Random springs in a harmonic ABAB chain: the zero-point energy

Atoms of mass 1 (A) and 1/4 (B) on the infinite ABAB chain (sites of two types alternate) have one displacement x each. An A site (1/2 of all) has 2 neighbours, and a B site has 2 neighbours. A bond costs ½K(x_i − x_j)², with K = 1, and each site has a tether ½x². Independently, with probability 2/3, each bond has its stiffness multiplied by 1/9.
Bound the quantum ground-state energy per atom, e, with ħ = 1.

Bounds and ranges, including those in percent, are rounded outwards (lower ends down, upper ends up). Gaps and other percentages come from the printed bounds.

Let ξ = 1 or 1/9 be the factor on a bond's stiffness, so that ξ_k = ⟨ξᵏ⟩ = 11/27, 83/243, 731/2187, 6563/19683. With D the force-constant matrix in mass-weighted coordinates, e = ½ tr √D per atom. This is 1.262847 to 1.262848 if every ξ = 1, and 0.827621 to 0.827622 if every ξ = 1/9. It is jointly concave in the ξ's and, as a trace norm, jointly convex in their square roots. By Jensen's inequality, the uniform crystal with ξ = 11/27 gives e ≤ 0.9985, and that with ξ = 25/81 = ⟨√ξ⟩² gives e ≥ 0.9457. Raising one ξ lowers D^(−1/2), and with it the slope of e in any other, so e is also concave in the probability. Two pure domains thus give e ≥ 1/3 × 1.262847 + 2/3 × 0.827621 ≥ 0.9726.

At most μ₀ = 1 mode per atom can have ω > 0. The moments μ_k = tr Dᵏ per atom are sums over closed walks on the springs. Staying on one has the weight K(1/m_i + 1/m_j), and stepping to another at the same atom ±K/m (a tether is a spring with one end fixed). Using one bond j times brings a factor ξ_j:
μ₁ = 5/2 + 5ξ₁ = 245/54
μ₂ = 17/2 + 34ξ₁ + 25ξ₂ + 17ξ₁² = 49153/1458
μ₃ = 65/2 + 195ξ₁ + 255ξ₂ + 195ξ₁² + 125ξ₃ + 255ξ₁ξ₂ = 1350145/4374
μ₄ = 257/2 + 1028ξ₁ + 1878ξ₂ + 1542ξ₁² + 1700ξ₃ + 3756ξ₁ξ₂ + 625ξ₄ + 1700ξ₁ξ₃ + 1107ξ₂² + 64ξ₁²ξ₂ ≈ 3108.276

Now 2e sums ω over the modes, and μ_k sums ω²ᵏ. By Hölder's inequality, e ≤ ½√(μ₀μ₁) ≤ 1.0651 and e ≥ ½√(μ₁³/μ₂) ≥ 0.8322. Polynomials that are nonnegative for ω ≥ 0 and have no odd power beyond ω, summed over the modes, do better:
(ω − 1.5)²(ω − 3)²(ω² + 9ω + 24.75) = ω⁶ − 27ω⁴ + 379.6875ω² − 820.125ω + 501.1875 ≥ 0, so 1640.25e ≤ 501.1875μ₀ + 379.6875μ₁ − 27μ₂ + μ₃, or e ≤ 0.9891.
ω(ω − 2)²(ω − 3.5)²(596ω³ + 6556ω² + 25589ω + 37268) = 596ω⁸ − 20154ω⁶ + 246757.25ω⁴ − 1615775ω² + 1826132ω ≥ 0, so 3652264e ≥ 1615775μ₁ − 246757.25μ₂ + 20154μ₃ − 596μ₄, or e ≥ 0.9255.

Such polynomials with n double roots need the moments up to μ_2n, and the best roots are Gauss nodes. The moments are exact, from an expansion in the fluctuations of ξ with the listed number of terms.
n | μ_2n/μ_(2n−1) | terms | e ≥ | e ≤ | gap/upper bound | seconds from n − 1 to n
2 | 10.1 | 48 | 0.932 | 0.989 | 5.8% | 0.002
3 | 11.1 | 128 | 0.9665 | 0.9807 | 1.4% | 0.002
4 | 11.8 | 312 | 0.97845 | 0.97953 | 0.11% | 0.003
5 | 12.2 | 712 | 0.97893 | 0.97944 | 0.052% | 0.005
6 | 12.5 | 1568 | 0.979327 | 0.979412 | 0.0087% | 0.008
8 | 12.7 | 7072 | 0.979402 | 0.979409 | 0.00071% | 0.03
In all, 0.979402 ≤ e ≤ 0.979409.

The random mixture lies 0.689% to 0.691% above two pure domains. At other probabilities, with n = 15:
probability | μ₁ | μ₂ | e ≥ | e ≤ | excess over domains
0.1 | 127/18 | 76.121 | 1.222149 | 1.222150 | 0.231% to 0.232%
0.25 | 115/18 | 1153/18 | 1.159864 | 1.159865 | 0.504% to 0.505%
0.5 | 95/18 | 7337/162 | 1.052867 | 1.052868 | 0.730% to 0.731%
0.75 | 25/6 | 1523/54 | 0.942060 | 0.942061 | 0.601% to 0.602%
0.9 | 3.5 | 8441/450 | 0.873822 | 0.873823 | 0.307% to 0.308%